Closed-walk bounds for the Γ-matrix Kitaev model on a four-coordinated trigonal net, K = (1, 1)

Spins 3/2, each with five anticommuting Hermitian matrices Γ that square to 1, sit on an infinite four-coordinated trigonal net. Its 3D cell has six sites (A1 to A6), and A2(0,−1,0) is A2 shifted by (0,−1,0) cells. Each cell's twelve bonds form two symmetry classes:
class 1, K₁ = 1: A1–A2, A1–A2(0,−1,0), A3–A4, A3–A4(1,1,1), A5–A6, A5–A6(1,0,0) (making chains)
class 2, K₂ = 1: A1–A5, A1–A5(0,0,1), A2–A3, A2–A3(0,0,1), A4–A6, A4–A6(0,0,−1) (making chains)
A site uses a different Γ for each of its bonds in H = Σ K ΓᵢΓⱼ. Bound the ground-state energy per site, e, without assuming a flux sector.

Bounds are rounded outwards (lower ones down, upper ones up), and any percentage after “over” down. Gaps come from the printed bounds.

Kitaev's mapping turns H into free Majorana fermions with conserved bond signs uᵢⱼ = −uⱼᵢ = ±1. For the best signs, e = −⟨|ε|⟩/2, averaged over the eigenvalues ε of Mᵢⱼ = iKuᵢⱼ. Row sums show |ε| ≤ 4. The moments μₙ = ⟨εⁿ⟩ count closed walks, and odd loops cancel against their reverses. Let w₁, w₂, w₃, w₄ be the mean product of iu around these loops, from −1 (π flux) to 1:
w₁: A1–A2–A3–A4–A6–A5, six hexagons a cell
w₂: A2–A3–A4–A6–A4(0,0,1)–A3(0,0,1), six hexagons a cell
w₃: A4–A6–A5–A6(1,0,0)–A4(1,0,0)–A6(1,0,−1)–A5(0,0,−1)–A6(0,0,−1), six octagons a cell
w₄: A1–A2–A3–A4–A6–A4(0,0,1)–A6(0,0,1)–A5(0,0,1), six octagons a cell
With ΣK² = 4 at A1,
  μ₂ = 4
  μ₄ = 28
  μ₆ = 232 + 12w₁ + 12w₂
  μ₈ = 2092 + 288w₁ + 288w₂ + 16w₃ + 16w₄
  μ₁₀ = 19864 + 4860w₁ + 4860w₂ + 480w₃ + 480w₄ + 360v
where −1 ≤ v ≤ 1 averages the 108 further loops a cell that 10 steps can trace.

Cauchy–Schwarz gives e ≥ −√μ₂/2 ≥ −1.0000. An even polynomial that touches t = |ε| from above at 3/2 and 3 uses more:
  8019 + 6075t² − 432t⁴ + 16t⁶ − 13122t = (2t − 3)²(t − 3)²(99 + 36t + 4t²) ≥ 0.
Averaging gives 13122⟨|ε|⟩ ≤ 23935 + 192w₁ + 192w₂, which is at most 24319, at w₁ = 1 and w₂ = 1. So e ≥ −24319/26244 > −0.9267.

For a trial sector, take u = 1 along each bond as listed, but −1 on A3–A4(1,1,1), A4–A6, A4–A6(0,0,−1) and A5(0,1,0)–A6(0,1,0), repeated by (1,2,1), (1,0,0) and (0,0,1). Then w₁ = 1, w₂ = 1, w₃ = 1 and w₄ = 1, and this sector has μ₄ = 28 and μ₆ = 256. Hölder's inequality gives e ≤ −√(μ₂³/μ₄)/2 ≤ −0.7559, and polynomials under |ε| of degree 8, 12 and 32 give −0.8514, −0.8785 and −0.8950. An uncertified band sum is −0.8983.

Any even polynomial above |ε| on [0, 4] bounds e from below once every loop is given its worst flux. A linear program picks one of each degree, and Sturm's theorem checks it. An entry keeps the bound of an earlier polynomial, of the same or a lower degree, where that is higher. The last two columns describe the uncertified optimum, and like the gap they use the loop relations.
degree | loop types | e ≥ | with loop relations | relative gap to −0.8950 | touches at t | w₁, w₂, w₃, w₄
2 | 0 | −1.0000 | −1.0000 | 12% | 2.0 | –
4 | 0 | −0.9533 | −0.9533 | 6.5% | 1.7, 4.0 | –
6 | 2 | −0.9257 | −0.9257 | 3.4% | 1.4, 3.2 | 1, 1
8 | 4 | −0.9212 | −0.9182 | 2.6% | 1.3, 2.9, 4.0 | 1, 1, 1, 1
10 | 15 | −0.9179 | −0.9113 | 1.8% | 1.1, 2.4, 3.5 | 1, 1, 1, 1
12 | 69 | −0.9179 | −0.9092 | 1.6% | 1.0, 2.2, 3.4, 4.0 | 1, 1, 1, 1
14 | 380 | −0.9179 | −0.9061 | 1.2% | 0.8, 1.9, 2.9, 3.6 | 1, 1, 1, 1
Loops of types 1 and 2 merge into one of type 4, whose sign is their product. That relation requires w₁ + w₂ − w₄ ≤ 1. Without the relations, the optimum at degree 8 has w₁ = 1, w₂ = 1 and w₄ = −1, which makes the left side 3.

The best lower bound is the table's entry for degree 14 with loop relations, from a separate polynomial that isn't printed. So −0.9061 ≤ e ≤ −0.8950. At degree 14 with the loop relations, w₁ ≤ −0.12 would force e ≥ −0.8949, so over 44% of those hexagons have zero flux; and w₂ ≤ −0.15 would force e ≥ −0.8948, so over 42% of those hexagons have zero flux. The 0.0111 between the bounds is too wide for this energy argument to fix the sign of w₁, w₂ or w₃. Only w₁, w₂ and w₃ were tested in this way.